Casimir inequalities for the spin-(5/2, ½) Heisenberg two-leg ladder

Each cell n ∈ ℤ has spins aₙ and bₙ of lengths 5/2 and ½ (ħ = 1), and

H = Σₙ [2 (aₙ·aₙ₊₁ + bₙ·bₙ₊₁) + 3 aₙ·bₙ].

Bound the ground-state energy per cell, e, in exact rationals by adding angular momenta.

Bounds and percentage ranges are rounded outwards (lower ends down, upper ends up), but a fraction's decimal after ≈ is rounded to the nearest. The gap and percentages come from the printed bounds.

Averaged over n, let x = ⟨aₙ·aₙ₊₁⟩, y = ⟨bₙ·bₙ₊₁⟩ and z = ⟨aₙ·bₙ⟩, so that e = 2x + 2y + 3z. A block here is two groups of spins, with one coupling inside each and one between them. The pairs in a group of total length A add up to [A(A + 1) − Σs(s + 1)]/2, and groups of lengths A ≥ B have a scalar product in [−B(A + 1), AB]. A block's lowest level is a linear inequality on the means, and a linear program combines these.

Single bonds give x ≥ −35/4, y ≥ −3/4 and z ≥ −7/4, so e ≥ −35/2 − 3/2 − 21/4 = −97/4 = −24.25.

Blocks of three spins:
- a₂·(a₁ + a₃) ≥ −5/2×(5 + 1), so x ≥ −15/2 (the last optimum had −35/4).
- b₂·(b₁ + a₂) ≥ −½×(3 + 1), so y + z ≥ −2 (was −5/2).
Then e = 2x + 2(y + z) + z ≥ −15 − 4 − 7/4 = −83/4 = −20.75. An optimal point is x = −15/2, y = −1/4, z = −7/4.

Blocks of four spins:
- a₂·(a₁ + b₂ + a₃) ≥ −5/2×(11/2 + 1), so 2x + z ≥ −65/4 (was −67/4).
Then e = (2x + z) + 2(y + z) ≥ −65/4 − 4 = −81/4 = −20.25. An optimal point is x = −29/4, y = −1/4, z = −7/4. Such blocks of five or six gain nothing in x, y and z alone.

All two-group blocks of up to six among seven consecutive spins (ordered a₁, b₁, a₂, …), with 10 unknowns, stay at −81/4.

From above, take products of blocks in which two groups at full length are coupled to their least total spin. The projection theorem gives the moments, and a bond between blocks has their product. Periods of 1, 2, 3 and 4 cells were searched.
- Single spins, repeated every two cells: point a₁, b₂ up and b₁, a₂ down. Then x = −25/4, y = −1/4 and z = −5/4, so e ≤ −67/4 = −16.75.
- Pairs: nothing lower was found.
- Up to five spins, repeated every four cells: couple a₁ + b₂ + a₃ (spin 11/2) with a₂ to total spin 3, pointing up, so that, for example, ⟨a₂·b₂⟩ = −65/44, ⟨a₁·a₂⟩ = −325/44, ⟨bᶻ₂⟩ = 39/88, ⟨aᶻ₁⟩ = 195/88 and ⟨aᶻ₂⟩ = −15/8; couple b₃ + a₄ + b₅ (spin 7/2) with b₄ to total spin 3, pointing down, so that, for example, ⟨a₄·b₄⟩ = −45/28, ⟨b₃·b₄⟩ = −9/28, ⟨aᶻ₄⟩ = −135/56, ⟨bᶻ₃⟩ = −27/56 and ⟨bᶻ₄⟩ = 3/8. Then x = (−2×325/44 − 2×26325/4928)/4 = −62725/9856, y = (−2×1053/4928 − 2×9/28)/4 = −2637/9856 and z = (−2×5265/4928 − 65/44 − 45/28)/4 = −12865/9856, so e ≤ −169319/9856 ≈ −17.1793.

Numerically, locally translation-invariant density matrices on 7 spins certify e ≥ −19.861 (1 s for the best cluster tried), and a matrix-product state of bond dimension 32 certifies e ≤ −19.253 (1 s). The gap between the rational bounds −81/4 and −169319/9856 is 3.07, about 16% of |e| ≈ 19.253. By the numerical bounds, the rational lower bound's own error is 12 to 33% of that gap.

The matrix-product state has x = −6.962, y = −0.276 and z = −1.592 (uncertified). Its excess over −81/4, which includes its own error, is the sum of each inequality's slack times its multiplier:

inequality | slack | multiplier | product
2x + z ≥ −65/4 | 0.734 | 1 | 0.734
y + z ≥ −2 | 0.132 | 2 | 0.264

These products, from the rounded means, add up to 0.998.

With coupling J on the z bonds, e = 2x + 2y + Jz. Other blocks then matter too:
- b₂·(b₁ + b₃) ≥ −½×(1 + 1), so y ≥ −1/2.
- b₂·(b₁ + a₂ + b₃) ≥ −½×(7/2 + 1), so 2y + z ≥ −9/4.

J | optimal x, y, z | e ≥
0 to 2 | −15/2, −1/2, −5/4 | −16 − (5/4)J
2 to 8 | −29/4, −1/4, −7/4 | −15 − (7/4)J